C–H stretches of vinyl cyanate with 3 quanta

In vinyl cyanate (SMILES C=COC#N), with the dihedral C–C–O–C near 180°, take 2 C–H bonds that share their C atom, namely those of the CH₂ group, and no other motion. With Δrᵢ a bond's extension and Morse parameters a = 1.9 Å⁻¹, let xᵢ = aᵢΔrᵢ ∈ ℝ, pᵢ = −i∂/∂xᵢ and yᵢ = 1 − exp(−xᵢ). Masses, angles and B3LYP/def2-SVP force constants, rounded, give in cm⁻¹

H = 65.5(p₁² + p₂²) − 4.95p₁p₂ + 40100y₁² + 39700y₂² − 40y₁y₂.

With eigenvalues E₀ ≤ E₁ ≤ … counted by multiplicity, enclose the cluster E₆ to E₉, in which the bonds share 3 quanta. All claims are about this model, not about experiment.

Bounds, including derived ones and the highest Ritz value, are rounded outwards (lower ones down, upper ones up), and the fraction paid for each cross term is rounded up. Percentages come from the printed numbers.

Uncoupled, the Morse levels are 3241.327(v + ½) − 65.5(v + ½)² for bond 1 and 3225.120(v + ½) − 65.5(v + ½)² for bond 2. In products of those states the cluster's diagonal energies are 12138.3 for |30⟩; 12384.0 for |21⟩; 12367.8 for |12⟩; 12089.7 for |03⟩. Moving one quantum gives elements such as ⟨30|H|21⟩ = −94.2, ⟨21|H|12⟩ = −108.9 and ⟨12|H|03⟩ = −94.1; for harmonic bonds 1 and 2 with a single quantum it would be −2.475·24.68 − 20/24.68 = −61.9, where 24.68 is the geometric mean of √(40100/65.5) and √(39700/65.5). The eigenvalues of this block are the usual local-mode estimate, and are not bounds.

To count levels, pay for each cross term out of its two squares (2|ab| ≤ a² + b²). That leaves 0.962 of the pᵢ² terms and 0.999 of the yᵢ² terms, so H is at least a sum of Morse oscillators with levels 3177.555(v + ½) − 63.011(v + ½)² for bond 1 and 3161.667(v + ½) − 63.011(v + ½)² for bond 2. It gives E₆ ≥ 11866.9, which is 185 too low. But it has just 10 states with at most 3 quanta, and the lowest of the others, |04⟩, proves E₁₀ ≥ 14524.5.

That is 2017 above the highest Ritz value in those 10 products, 12507.05, so Temple's inequality, with that Ritz vector's variance, gives E₉ ≥ 12498.40. For the other levels it would divide by spacings inside the cluster. Lehmann's method needs only the outer gap: if (H − λ)(H − 14524.5) is negative on a j-dimensional space, then E_(10−j) > λ. The table gives the distance between Lehmann's and Ritz's bounds before rounding (but with their floating-point margins), for three levels and for the widest in the cluster, which is also given relative to the cluster's spread of 452.

quanta in the basis | functions | E₀ | E₆ | E₉ | widest | widest/spread | time
≤ 3 | 10 | 0.0017 | 5.6 | 8.6 | 9.1 | 2.0% | 20 ms
≤ 5 | 21 | 1.5×10⁻⁵ | 1.1 | 0.46 | 1.2 | 0.27% | 20 ms
≤ 7 | 36 | 4.6×10⁻⁷ | 0.018 | 0.010 | 0.018 | 0.0040% | 30 ms
≤ 9 | 55 | 1.7×10⁻⁷ | 0.00052 | 0.00035 | 0.00056 | 0.00012% | 40 ms

The best enclosures are 3199.91020 ≤ E₀ ≤ 3199.91022 and the following. The last column is the Ritz state's weight on products with all quanta in one bond, uncertified.

level | enclosure | block's eigenvalue | which is | weight
E₆ | [12051.6090, 12051.6096] | 12053.63 | too high | 0.85
E₇ | [12103.2522, 12103.2529] | 12105.40 | too high | 0.90
E₈ | [12312.1879, 12312.1885] | 12314.77 | too high | 0.20
E₉ | [12503.8732, 12503.8737] | 12506.05 | too high | 0.05

The same calculation encloses the lower clusters. The lowest 2 levels of a cluster span [117.46, 117.47] with 1 quantum, [73.987, 73.988] with 2 and [51.642, 51.644] with 3. So for these C–H bonds the span provably shrinks from 1 to 3 quanta.

Gaps and ratios use the printed bounds unless stated. Intermediate decimals and uncertified values are each rounded from full precision.